Particular solutions in a notched pentagon

The vertices are A(0, 0), B(6, 0), C(3, 2), D(7, 4) and E(1, 5), anticlockwise. Enclose the lowest eigenvalues of the continuum −∇² with hard walls.

Bounds are rounded outwards (lower ones down, upper ones up), and the relative error ε is rounded up.

In polar coordinates about a corner, with θ = 0 on the next side and continuous across the polygon, write [ν] = J_ν(1.22r) sin νθ. If ν is a multiple of 180°/angle, this vanishes on both adjacent sides. The sum u of the terms below solves −∇²u = 1.22²u exactly, and is fitted to be small on the walls. Every fit starts from an accurate finite-element estimate of the level.

corner | angle | terms | r, θ at (2, 3) | value there
A | 78.69° | −0.06[2.287] + 0.04[4.575] | 3.606, 56.3° | −0.025
B | 33.69° | 0.01[5.343] | 5.000, −3.2° | −0.001
C | 299.74° | 1.46[0.601] + 0.41[1.201] − 0.13[1.802] − 0.19[3.003] − 0.4[3.603] + 0.88[4.204] + 0.71[4.804] − 0.43[5.405] | 1.414, 108.4° | 1.004
D | 36.03° | −0.04[4.996] | 5.099, 20.8° | −0.014
E | 91.85° | 0.06[1.960] + 0.05[3.920] | 2.236, 37.9° | 0.030

side | u at its midpoint, corner by corner | proved bound on its size along the side
AB | 0.003 + 0.014 − 0.008 = 0.009 | 0.028
BC | 0.0138 + 0.0081 − 0.0238 = −0.0019 | 0.0032
CD | 0.024 + 0.0003 − 0.022 ≈ 0.002 | 0.021
DE | 0.011 − 0.0004 − 0.059 ≈ −0.048 | 0.051
EA | 0.003 − 0.023 − 0.006 = −0.026 | 0.038

On the disc of radius 1.35 about (2, 3), the angular mean of u is 0.994 J₀(1.22r), whose square integrates to 0.994²π×1.35²(J₀² + J₁²), with J₀ = 0.429 and J₁ = 0.574 at the rim. So ‖u‖ ≥ 1.70. Then ε = (wall maximum)√area/‖u‖ ≤ 0.051√20.5/1.70 ≤ 0.14, and Moler–Payne puts a level between 1.22²/(1 ± ε), in [1.30, 1.74]. It is λ₁, since finite elements prove λ₂ ≥ 2.43. Longer sums, with the wavenumber refitted, give:

terms | relative error ε | lower | upper | time
16 | 0.12 | 1.32 | 1.69 | 0.2 s
24 | 0.011 | 1.470 | 1.504 | 0.3 s
32 | 0.0013 | 1.4848 | 1.4888 | 0.3 s
40 | 0.00027 | 1.48641 | 1.48722 | 0.4 s
48 | 3.2×10⁻⁵ | 1.486769 | 1.486865 | 0.5 s

With one corner left out and all 32 terms placed at the others, ε is useless without C (ν = 0.601), 0.0017 without A (ν = 2.287), 0.0017 without E (ν = 1.960), 0.0014 without B (ν = 5.343) and 0.0014 without D (ν = 4.996).

Higher levels are enclosed in the same way, and numbered by finite-element bounds on their neighbours.

level | the one before ≤ | the next ≥ | ε, 48 terms | enclosure
2 | 1.49 | 3.67 | 3.2×10⁻⁵ | 2.45625 to 2.45641
3 | 2.46 | 4.50 | 3.4×10⁻⁵ | 3.72841 to 3.72867
4 | 3.73 | 4.91 | 3.1×10⁻⁵ | 4.58940 to 4.58969